Closed-walk bounds for the Γ-matrix Kitaev model on a 1/4-depleted simple cubic lattice, K = (3, 2, 2, 2)

Spins 3/2, each with five anticommuting Hermitian matrices Γ that square to 1, sit on an infinite simple cubic lattice with 1/4 of its sites removed. Its 3D cell has six sites (A1, A2, B1 to B4), and B1(−1,0,0) is B1 shifted by (−1,0,0) cells. Each cell's 13 bonds form four symmetry classes:
class 1, K₁ = 3: A1–B1, A1–B1(−1,0,0), A1–B3, A1–B3(−1,0,0), A2–B2, A2–B2(−1,0,0), A2–B4, A2–B4(−1,0,0) (making one-dimensional strands)
class 2, K₂ = 2: B1–B4(0,1,0), B2–B3(0,0,1) (making dimers)
class 3, K₃ = 2: B1–B2, B3–B4 (making dimers)
class 4, K₄ = 2: A1–A2 (making dimers)
A site uses a different Γ for each of its bonds in H = Σ K ΓᵢΓⱼ. Bound the ground-state energy per site, e, without assuming a flux sector.

Bounds are rounded outwards (lower ones down, upper ones up), and any percentage after “over” down. Gaps come from the printed bounds.

Kitaev's mapping turns H into free Majorana fermions with conserved bond signs uᵢⱼ = −uⱼᵢ = ±1. For the best signs, e = −⟨|ε|⟩/2, averaged over the eigenvalues ε of Mᵢⱼ = iKuᵢⱼ. Row sums show |ε| ≤ 14. The moments μₙ = ⟨εⁿ⟩ count closed walks, and odd loops cancel against their reverses. Let w₁, w₂ be the mean product of iu around these loops, from −1 (π flux) to 1:
w₁: A1–B1–A1(1,0,0)–B3, two squares a cell
w₂: A1–A2–B2–B1, four squares a cell
With ΣK² = 40 at A1 and 26 at B1,
  μ₂ = 92/3
  μ₄ = 5176/3 + 216w₁ + 192w₂
  μ₆ = 344768/3 + 31104w₁ + 30528w₂ + 14256v
where −1 ≤ v ≤ 1 averages the 22 further loops a cell that 6 steps can trace.

Cauchy–Schwarz gives e ≥ −√μ₂/2 ≥ −2.7689. An even polynomial that touches t = |ε| from above at 4 and 8 uses more:
  180224 + 19200t² − 192t⁴ + t⁶ − 110592t = (t − 4)²(t − 8)²(176 + 24t + t²) ≥ 0.
Averaging gives 110592⟨|ε|⟩ ≤ 1658048/3 − 10368w₁ − 6336w₂ + 14256v, which is at most 1750928/3, at w₁ = −1, w₂ = −1 and v = 1. So e ≥ −109433/41472 > −2.6388.

For a trial sector, take u = 1 along each bond as listed, but −1 on A1–B3(−1,0,0), A2–B4(−1,0,0), A1–A2, A1(0,0,1)–B1(−1,0,1), A2(0,0,1)–B2(−1,0,1), B1(0,0,1)–B2(0,0,1) and B3(0,0,1)–B4(0,0,1), repeated by (1,0,0), (0,1,1) and (0,1,−1). Then w₁ = −1 and w₂ = −1, and this sector has μ₄ = 3952/3 and μ₆ = 187088/3. Hölder's inequality gives e ≤ −√(μ₂³/μ₄)/2 ≤ −2.3394, and polynomials under |ε| of degree 8 and 32 give −2.4713 and −2.5440. An uncertified band sum is −2.5485.

Any even polynomial above |ε| on [0, 14] bounds e from below once every loop is given its worst flux. A linear program picks one of each degree, and Sturm's theorem checks it. The last two columns describe the uncertified optimum, and like the gap they use the loop relations.
degree | loop types | e ≥ | with loop relations | relative gap to −2.5440 | touches at t | w₁, w₂
2 | 0 | −2.7689 | −2.7689 | 8.8% | 5.5 | –
4 | 2 | −2.7230 | −2.7230 | 7.0% | 5.3, 14.0 | −1, −1
6 | 10 | −2.6366 | −2.6004 | 2.2% | 3.5, 7.3 | −0.88, −0.88
8 | 22 | −2.6366 | −2.5912 | 1.9% | 3.0, 6.9, 14.0 | −1, −1
10 | 97 | −2.6366 | −2.5737 | 1.2% | 2.5, 6.5, 8.5 | −0.97, −0.97
The 2736 loop relations at degree 10 are among the linear inequalities that follow when two loops' signs fix that of a third.

The best lower bound is the table's entry for degree 10 with loop relations, from a separate polynomial that isn't printed. So −2.5737 ≤ e ≤ −2.5440. At degree 10 with the loop relations, w₁ ≥ −0.41 would force e ≥ −2.5434, so over 70% of those squares have π flux; and w₂ ≥ −0.36 would force e ≥ −2.5435, so over 68% of those squares have π flux.